Testing 14 moments of four fermion modes

The c are fermion operators, and n = c†c. Does any state have these means?
  (a) ⟨n₁⟩ = 0.7, ⟨n₂⟩ = 0.7, ⟨n₄⟩ = 0.9, ⟨n₁n₂⟩ = 0.1, ⟨n₁n₃⟩ = 0.4, ⟨n₂n₃⟩ = 0, ⟨n₂n₄⟩ = 0.3, ⟨n₃n₄⟩ = 0.1, ⟨c†₁c₂⟩ = 0.5, ⟨n₁c†₂c₃⟩ = −0.2, ⟨n₁c†₂c₄⟩ = 0.3, ⟨n₂c†₁c₃⟩ = 0.1, ⟨n₃c†₁c₂⟩ = −0.1, ⟨c†₁c†₄c₃c₂⟩ = 0.2
  (b) ⟨n₁⟩ = 0.68, ⟨n₂⟩ = 0.66, ⟨n₄⟩ = 0.18, ⟨n₁n₂⟩ = 0.32, ⟨n₁n₃⟩ = 0.18, ⟨n₂n₃⟩ = 0.32, ⟨n₂n₄⟩ = 0.12, ⟨n₃n₄⟩ = 0.08, ⟨c†₁c₂⟩ = 0.3, ⟨n₁c†₂c₃⟩ = 0.24, ⟨n₁c†₂c₄⟩ = 0.16, ⟨n₂c†₁c₃⟩ = −0.32, ⟨n₃c†₁c₂⟩ = 0.14, ⟨c†₁c†₄c₃c₂⟩ = 0.16
  (c) ⟨n₁⟩ = 0.8, ⟨n₂⟩ = 0.4, ⟨n₄⟩ = 0.84, ⟨n₁n₂⟩ = 0.26, ⟨n₁n₃⟩ = 0.1, ⟨n₂n₃⟩ = 0, ⟨n₂n₄⟩ = 0.04, ⟨n₃n₄⟩ = 0.36, ⟨c†₁c₂⟩ = −0.16, ⟨n₁c†₂c₃⟩ = −0.3, ⟨n₁c†₂c₄⟩ = −0.32, ⟨n₂c†₁c₃⟩ = −0.1, ⟨n₃c†₁c₂⟩ = 0, ⟨c†₁c†₄c₃c₂⟩ = 0
  (d) ⟨n₁⟩ = 0.15, ⟨n₂⟩ = 0.9, ⟨n₄⟩ = 0.1, ⟨n₁n₂⟩ = 0.05, ⟨n₁n₃⟩ = 0.15, ⟨n₂n₃⟩ = 0.8, ⟨n₂n₄⟩ = 0.05, ⟨n₃n₄⟩ = 0, ⟨c†₁c₂⟩ = 0.15, ⟨n₁c†₂c₃⟩ = 0.25, ⟨n₁c†₂c₄⟩ = −0.05, ⟨n₂c†₁c₃⟩ = −0.2, ⟨n₃c†₁c₂⟩ = 0, ⟨c†₁c†₄c₃c₂⟩ = −0.2

(a) For A = x₁·n₁c₃ + x₂·n₂c₁ + x₃·c†₂c₃c₁ + x₄·c†₄c₃c₂ with real x, every state has ⟨A†A + AA†⟩ = xᵀMx ≥ 0 (the T2 condition). Here Mᵢⱼ is the real part of ⟨Oᵢ†Oⱼ + OⱼOᵢ†⟩, for the operators O in A. The given means are real, so the adjoint of each operator has the same mean:
  M₁₁ = ⟨n₁⟩; M₁₂ = −⟨n₂c†₁c₃⟩; M₁₃ = −⟨c†₁c₂⟩ + ⟨n₃c†₁c₂⟩; M₁₄ = −⟨n₁c†₂c₄⟩
  M₂₂ = ⟨n₂⟩; M₂₃ = ⟨n₁c†₂c₃⟩; M₂₄ = −⟨c†₁c†₄c₃c₂⟩
  M₃₃ = ⟨n₂⟩ − ⟨n₁n₂⟩ + ⟨n₁n₃⟩ − ⟨n₂n₃⟩; M₃₄ = 0
  M₄₄ = ⟨n₄⟩ + ⟨n₂n₃⟩ − ⟨n₂n₄⟩ − ⟨n₃n₄⟩
With the given numbers, M = [[0.7, −0.1, −0.6, −0.3], [−0.1, 0.7, −0.2, −0.2], [−0.6, −0.2, 1, 0], [−0.3, −0.2, 0, 0.5]]. No principal 2 × 2 minor is negative. Completing squares,
  10xᵀMx = (2/5)(−3x₁ − x₂ + 5x₃)² + (1/5)(−3x₁ − 2x₂ + 5x₄)² + (1/40)(8x₁ − 17x₂)² − (57/40)x₂².

The squared forms are independent, so a negative coefficient makes xᵀMx negative for some x, and no state has these means. For example, A = 3n₁c₃ + 2n₂c₁ + 2c†₂c₃c₁ + 2c†₄c₃c₂ demands 9⟨n₁⟩ + 8⟨n₂⟩ + 4⟨n₄⟩ − 12⟨c†₁c₂⟩ − 4⟨n₁n₂⟩ + 4⟨n₁n₃⟩ − 4⟨n₂n₄⟩ − 4⟨n₃n₄⟩ + 8⟨n₁c†₂c₃⟩ − 12⟨n₁c†₂c₄⟩ − 12⟨n₂c†₁c₃⟩ + 12⟨n₃c†₁c₂⟩ − 8⟨c†₁c†₄c₃c₂⟩ ≥ 0, but 9·0.7 + 8·0.7 + 4·0.9 − 12·0.5 − 4·0.1 + 4·0.4 − 4·0.3 − 4·0.1 + 8·(−0.2) − 12·0.3 − 12·0.1 + 12·(−0.1) − 8·0.2 = −0.1.

(b) With the given numbers, M = [[0.68, 0.32, −0.16, −0.16], [0.32, 0.66, 0.24, −0.16], [−0.16, 0.24, 0.2, 0], [−0.16, −0.16, 0, 0.3]]. Completing squares,
  50xᵀMx = (2/5)(−4x₁ + 6x₂ + 5x₃)² + (1/15)(−8x₁ − 8x₂ + 15x₄)² + (2/105)(35x₁ + 32x₂)² − (181/35)x₂².

No state has these means: A = n₁c₃ − n₂c₁ + 2c†₂c₃c₁ demands ⟨n₁⟩ + 5⟨n₂⟩ − 4⟨c†₁c₂⟩ − 4⟨n₁n₂⟩ + 4⟨n₁n₃⟩ − 4⟨n₂n₃⟩ − 4⟨n₁c†₂c₃⟩ + 2⟨n₂c†₁c₃⟩ + 4⟨n₃c†₁c₂⟩ ≥ 0, but 0.68 + 5·0.66 − 4·0.3 − 4·0.32 + 4·0.18 − 4·0.32 − 4·0.24 + 2·(−0.32) + 4·0.14 = −0.1.

(c) With the given numbers, M = [[0.8, 0.1, 0.16, 0.32], [0.1, 0.4, −0.3, 0], [0.16, −0.3, 0.24, 0], [0.32, 0, 0, 0.44]]. Completing squares,
  50xᵀMx = (2/11)(8x₁ + 11x₄)² + (5/4)(x₁ + 4x₂ − 3x₃)² + (1/12)(47x₁ + 3x₃)² − (5180/33)x₁².

No state has these means: A = n₁c₃ − 2n₂c₁ − 2c†₂c₃c₁ demands ⟨n₁⟩ + 8⟨n₂⟩ + 4⟨c†₁c₂⟩ − 4⟨n₁n₂⟩ + 4⟨n₁n₃⟩ − 4⟨n₂n₃⟩ + 8⟨n₁c†₂c₃⟩ + 4⟨n₂c†₁c₃⟩ − 4⟨n₃c†₁c₂⟩ ≥ 0, but 0.8 + 8·0.4 + 4·(−0.16) − 4·0.26 + 4·0.1 + 8·(−0.3) + 4·(−0.1) = −0.08.

(d) With the given numbers, M = [[0.15, 0.2, −0.15, 0.05], [0.2, 0.9, 0.25, 0.2], [−0.15, 0.25, 0.2, 0], [0.05, 0.2, 0, 0.85]]. Completing squares,
  20xᵀMx = (1/4)(−3x₁ + 5x₂ + 4x₃)² + (1/12)(3x₁ + 31x₂ + 4x₄)² + (1/141)(−19x₂ + 47x₄)² − (3332/47)x₂².

No state has these means: A = 2n₁c₃ − n₂c₁ + c†₂c₃c₁ demands 4⟨n₁⟩ + 2⟨n₂⟩ − 4⟨c†₁c₂⟩ − ⟨n₁n₂⟩ + ⟨n₁n₃⟩ − ⟨n₂n₃⟩ − 2⟨n₁c†₂c₃⟩ + 4⟨n₂c†₁c₃⟩ + 4⟨n₃c†₁c₂⟩ ≥ 0, but 4·0.15 + 2·0.9 − 4·0.15 − 0.05 + 0.15 − 0.8 − 2·0.25 + 4·(−0.2) = −0.2.